One electron on the bare nuclei of C₃H₈O₂ (SMILES OCCCO)

The 13 nuclei of C₃H₈O₂ are fixed by this idealized Z-matrix, in bohr and degrees:
O1
C2 O1 2.7
C3 C2 2.85 O1 110
C4 C3 2.9 C2 112 O1 65
O5 C4 2.7 C3 110 C2 175
H6 O1 1.85 C2 107 C3 180
H7 C2 2.05 O1 109 H6 −60
H8 C2 2.05 O1 108 H6 60
H9 C3 2.05 C2 110 O1 −175
H10 C3 2.05 C2 110 O1 −60
H11 C4 2.05 C3 112 C2 −60
H12 C4 2.05 C3 111 C2 60
H13 O5 1.85 C4 107 C3 65
One nonrelativistic electron in ℝ³ has H = −½Δ − Σ Zᵢ/rᵢ in atomic units. We enclose the deepest levels of this ion, C₃H₈O₂⁴¹⁺.

Bounds are rounded outwards (lower ones down, upper ones up). Percentages come from the printed numbers.

Near a nucleus Z, the other 12 attract by Φ + U₁ + U₂ + …, where the multipole Uₗ has the angular mean square (Mₗrˡ)²/(2l+1), so M₁ is the field. Its 1s level should be near e = −Z²/2 − Φ. Distances are shown rounded, but all sums use them unrounded.
O1: Φ = 6/2.7 + 6/4.55 + 6/5.61 + 8/8.10 + 1/1.85 + 1/3.89 + 1/3.86 + 1/6.32 + 1/5.03 + 1/5.08 + 1/6.38 + 1/8.28 ≈ 7.486, so e ≈ −39.486. The fields, 0.82 from C2, 0.29 from H6, 0.29 from C3, 0.19 from C4 and 8 more, combine to M₁ = 1.35; M₂ = 0.375 and M₃ = 0.164.
C2: Φ = 8/2.7 + 6/2.85 + 6/4.77 + 8/7.12 + 1/3.69 + 2×1/2.05 + 2×1/4.04 + 1/5.29 + 1/5.26 + 1/7.60 ≈ 9.703, so e ≈ −27.703. The fields, 1.1 from O1, 0.74 from C3, 0.26 from C4, 0.24 from H7 and 8 more, combine to M₁ = 1.19; M₂ = 0.299 and M₃ = 0.276.
C3: Φ = 8/4.55 + 6/2.85 + 6/2.9 + 8/4.59 + 1/6.13 + 1/4.03 + 1/4.04 + 2×1/2.05 + 1/4.13 + 1/4.11 + 1/4.94 ≈ 10.000, so e ≈ −28.000. The fields, 0.74 from C2, 0.71 from C4, 0.39 from O1, 0.38 from O5 and 8 more, combine to M₁ = 0.946; M₂ = 0.292 and M₃ = 0.225.
C4: Φ = 8/5.61 + 6/4.77 + 6/2.9 + 8/2.7 + 1/7.25 + 1/5.13 + 1/6.54 + 1/4.03 + 1/4.13 + 2×1/2.05 + 1/3.69 ≈ 9.938, so e ≈ −27.938. The fields, 1.1 from O5, 0.71 from C3, 0.26 from C2, 0.25 from O1 and 8 more, combine to M₁ = 0.869; M₂ = 0.369 and M₃ = 0.266.
O5: Φ = 8/8.10 + 6/7.12 + 6/4.59 + 6/2.7 + 1/9.83 + 1/7.58 + 1/8.61 + 1/4.92 + 1/5.14 + 1/3.95 + 1/3.77 + 1/1.85 ≈ 7.166, so e ≈ −39.166. The fields, 0.82 from C4, 0.29 from H13, 0.28 from C3, 0.12 from O1 and 8 more, combine to M₁ = 1.47; M₂ = 0.353 and M₃ = 0.170.

Cutting space into disjoint balls and their exterior, with Neumann conditions, lowers every level. For a nucleus alone in a ball of radius d, the slopes of hydrogen's regular s and p solutions at Zd give floors, in units of Z²: O (d = 1) has its first two levels above −0.501×64 and −0.159×64; C (d = 0.9) has its first two levels above −0.504×36 and −0.183×36; H (d = 0.5) has no level under −3.056. In O1's ball the others attract by at most Σ Z/(distance − 1) ≈ 6/1.7 + 6/3.55 + 6/4.61 + 8/7.10 + 1/0.85 + 1/2.89 + 1/2.86 + 1/5.32 + 1/4.03 + 1/4.08 + 1/5.38 + 1/7.28, which rounds up to 10.6. The exterior's potential is harmonic, so it is lowest on some ball's surface. For each ball, here are that attraction, the floors under its first two levels, and the floor under the potential on its surface.
ball | others | first | second | surface
O1 | 10.6 | −42.7 | −20.8 | −18.6
C2 | 13.7 | −31.9 | −20.3 | −20.4
C3 | 13.9 | −32.1 | −20.5 | −20.6
C4 | 14.0 | −32.2 | −20.6 | −20.7
O5 | 10.1 | −42.2 | −20.3 | −18.1
H10 (the worst H) | 12.4 | −15.5 | – | −14.4
So at most 5 levels lie under ρ = −20.8, set by O1's second level, and the ground energy is at least −42.7, against −882 for the united atom.

With that count, Temple's lower bound lies about σ²/(−20.8 − e) under the energy of a trial function with variance σ². A plain 1s has σ² ≈ M₁²/Z² + 9M₂²/2Z⁴ + 45M₃²/Z⁶. The factor 1 + Σ Uₗ(1/(lZ²) + r/((l+1)Z)), over l ≤ L, cancels those multipoles and gains about 9M₁²/4Z⁴ + 15M₂²/2Z⁶ + 525M₃²/8Z⁸.
O1: σ² ≈ 1.35²/64 + 0.375²/910 + 0.164²/5825 ≈ 0.029, and with every remainder bounded it is at most 0.029, costing 0.029/18.7 = 0.0016. Polarizing gains 0.0010 + 4.0×10⁻⁶ + 1.1×10⁻⁷, and leaves σ² ≤ 0.00021, 1.5×10⁻⁵, 8.5×10⁻⁶ for L = 1, 2, 3.
C2: σ² ≈ 1.19²/36 + 0.299²/288 + 0.276²/1037 ≈ 0.040, and with every remainder bounded it is at most 0.041, costing 0.041/6.90 = 0.0059. Polarizing gains 0.0025 + 1.4×10⁻⁵ + 3.0×10⁻⁶, and leaves σ² ≤ 0.00050, 0.00017, 6.7×10⁻⁵ for L = 1, 2, 3.
C3: σ² ≈ 0.946²/36 + 0.292²/288 + 0.225²/1037 ≈ 0.025, and with every remainder bounded it is at most 0.026, costing 0.026/7.20 = 0.0036. Polarizing gains 0.0016 + 1.4×10⁻⁵ + 2.0×10⁻⁶, and leaves σ² ≤ 0.00040, 9.4×10⁻⁵, 3.0×10⁻⁵ for L = 1, 2, 3.
C4: σ² ≈ 0.869²/36 + 0.369²/288 + 0.266²/1037 ≈ 0.022, and with every remainder bounded it is at most 0.022, costing 0.022/7.14 = 0.0031. Polarizing gains 0.0013 + 2.2×10⁻⁵ + 2.8×10⁻⁶, and leaves σ² ≤ 0.00060, 0.00012, 2.8×10⁻⁵ for L = 1, 2, 3.
O5: σ² ≈ 1.47²/64 + 0.353²/910 + 0.170²/5825 ≈ 0.034, and with every remainder bounded it is at most 0.034, costing 0.034/18.4 = 0.0018. Polarizing gains 0.0012 + 3.6×10⁻⁶ + 1.1×10⁻⁷, and leaves σ² ≤ 0.00020, 1.8×10⁻⁵, 1.2×10⁻⁵ for L = 1, 2, 3.

Lehmann's method treats the 5 functions together: if (H−λ)(H−ρ) is negative on the span of m of them, m levels lie between λ and ρ. Terms between sites are bounded by Cauchy–Schwarz. This and Ritz's upper bounds take 0.7 s of interval arithmetic. The table has each level's enclosure without polarization, its widths before rounding as L grows, and the best enclosure.
level | near | L=0 | widths at L=1, 2, 3 | best | width/Φ
1 | O1 | [−39.4874, −39.4858] | 1×10⁻⁵, 7×10⁻⁷, 4×10⁻⁷ | [−39.4868368, −39.4868363] | 7×10⁻⁶%
2 | O5 | [−39.1678, −39.1658] | 1×10⁻⁵, 9×10⁻⁷, 6×10⁻⁷ | [−39.1670537, −39.1670531] | 8×10⁻⁶%
3 | C3 | [−28.0033, −27.9997] | 6×10⁻⁵, 2×10⁻⁵, 7×10⁻⁶ | [−28.001283, −28.001274] | 9×10⁻⁵%
4 | C4 | [−27.9411, −27.9379] | 9×10⁻⁵, 2×10⁻⁵, 6×10⁻⁶ | [−27.939315, −27.939308] | 7×10⁻⁵%
5 | C2 | [−27.7084, −27.7025] | 7×10⁻⁵, 2×10⁻⁵, 1×10⁻⁵ | [−27.70503, −27.70501] | 0.0002%

The O levels spread over at least 0.319, from O1 up to O5. The C levels spread over at least 0.296, from C3 up to C2. To more digits C2's e is in [−27.7025304, −27.7025303], so level 5 lies between 0.00247 and 0.00250 below it. The balls' −42.7 was 8.1% too low.